Consistent marginals for the transverse-field Ising comb

Each cell n ∈ ℤ has two spins ½, with Pauli matrices (Xₙ, Yₙ, Zₙ) and (X′ₙ, Y′ₙ, Z′ₙ), and

H = Σₙ [−XₙXₙ₊₁ − XₙX′ₙ − Zₙ − Z′ₙ].

Bound the ground-state energy per cell, e, by requiring a cluster's density matrix to look translation invariant.

Gaps and percentages come from the printed, rounded numbers, unless stated otherwise.

On the consecutive sites 1, 1′, 2, 2′, 3 (written 1…3), sharing each term equally among its copies gives

K = −(1/2) (X₁X₂ + X₂X₃ + X₁X′₁ + X₂X′₂ + Z′₁ + Z′₂) − (1/3) (Z₁ + Z₂ + Z₃),

whose translates add up to H. The sectors of K begin at −2.69452 for even parity of the number of steps down from all spins up and −2.586 for odd. So e ≥ −2.6946 (bounds are verified and rounded outwards). Averaged over translations, the true state has the same reduced density matrix (marginal) on sites 1, 1′, 2 and on 2, 2′, 3, and minimizing ⟨K⟩ under that condition raises the bound to −2.6547. To see what matters, each row below requires one more operator to have the same mean on all its copies in the cluster. Each was picked for its gain and simplicity, from up to 13 tried at that step.

operator | copies' means in the previous optimal density matrix | e ≥ | part of the full gain so far | lost if only this row is dropped (from unrounded values)
Zₙ | 0.56, 0.45, 0.68 | −2.6655 | 73% | 70%
XₙXₙ₊₁ | 0.739, 0.784 | −2.6587 | 90% | under 0.1%
Y′ₙYₙ₊₁ | −0.034, −0.114 | −2.6568 | 95% | 6%
YₙZ′ₙYₙ₊₁ | −0.252, −0.278 | −2.6562 | 96% | 3%
XₙX′ₙ | 0.612, 0.573 | −2.6555 | 98% | 2%

The multipliers of these conditions add terms that cancel between translates. Rounded, they give the certificate

K′ = −0.52 X₁X₂ − 0.48 X₂X₃ − 0.46 X₁X′₁ − 0.54 X₂X′₂ − 0.34 Z₁ − 0.58 Z₂ − 0.08 Z₃ − 0.5 Z′₁ − 0.5 Z′₂ + 0.06 Y′₁Y₂ − 0.06 Y′₂Y₃ + 0.06 Y₁Z′₁Y₂ − 0.06 Y₂Z′₂Y₃.

The sectors of K′ begin at −2.655601 for even parity and −2.654755 for odd. So e ≥ −2.65561. The last row's −2.6555 uses the multipliers before rounding, and the full −2.6547 uses all the conditions, in separate certificates.

Matrix-product states of bond dimension χ give e ≤ −2.618 (χ = 2 to 32). The best product state found has −2.5981, so the correlation energy is about 0.0199. The table's three lower bounds impose no condition, equal means for the terms of H, and equal marginals. The gap from the third to −2.618 is given relative to the correlation energy.

best cluster tried of each length | states | no condition | terms of H | marginals | gap | time
1, 1′, 2 | 8 | −2.756 | −2.733 | −2.733 | 578% | 0.3 s
1…2′ | 16 | −2.716 | −2.716 | −2.716 | 492% | 0.02 s
1…3 | 32 | −2.6946 | −2.6581 | −2.6547 | 184% | 0.03 s
1…3′ | 64 | −2.670 | −2.654 | −2.653 | 176% | 0.04 s
1…4 | 128 | −2.672 | −2.637 | −2.635 | 85% | 0.1 s
1…4′ | 256 | −2.654 | −2.635 | −2.634 | 80% | 0.7 s

Hence −2.634 ≤ e ≤ −2.618. The lower bound comes from the marginals on sites 1…4′, by a separate certificate that is not printed. On sites 1…4′, operators outside H close 6% of the gap left at −2.635.

uncertified mean | optimum on 5 spins | on 8 | trial state
XₙXₙ₊₁ | 0.774 | 0.782 | 0.814
XₙX′ₙ | 0.592 | 0.605 | 0.628
Zₙ | 0.503 | 0.471 | 0.423
Z′ₙ | 0.786 | 0.776 | 0.753
Y′ₙYₙ₊₁ | −0.060 | −0.029 | −0.008
YₙZ′ₙYₙ₊₁ | −0.247 | −0.155 | −0.069

The optimum has entropy 0.26 bits on sites 1…3 but 0.87 on 1, 1′, 2, a drop that no translation-invariant state can have. On 1…4′ the drop is 0.84 bits.

With coefficient g on O = Zₙ + Z′ₙ, equal marginals within sites 1…4 and freshly optimized trial states with χ ≤ 16 give:

g | e ≥ | e ≤ | product state | gap | ⟨O⟩ at the optimum | in the trial state
−0.25 | −2.041403 | −2.041401 | −2.041292 | 1.8% | 0.329 | 0.329
−0.5 | −2.16293 | −2.16271 | −2.16114 | 14% | 0.640 | 0.637
−1 | −2.635 | −2.618 | −2.5981 | 85% | 1.247 | 1.176
−1.5 | −3.382 | −3.357 | −3.241 | 22% | 1.682 | 1.721
−2 | −4.270 | −4.258 | −4.048 | 5.7% | 1.844 | 1.860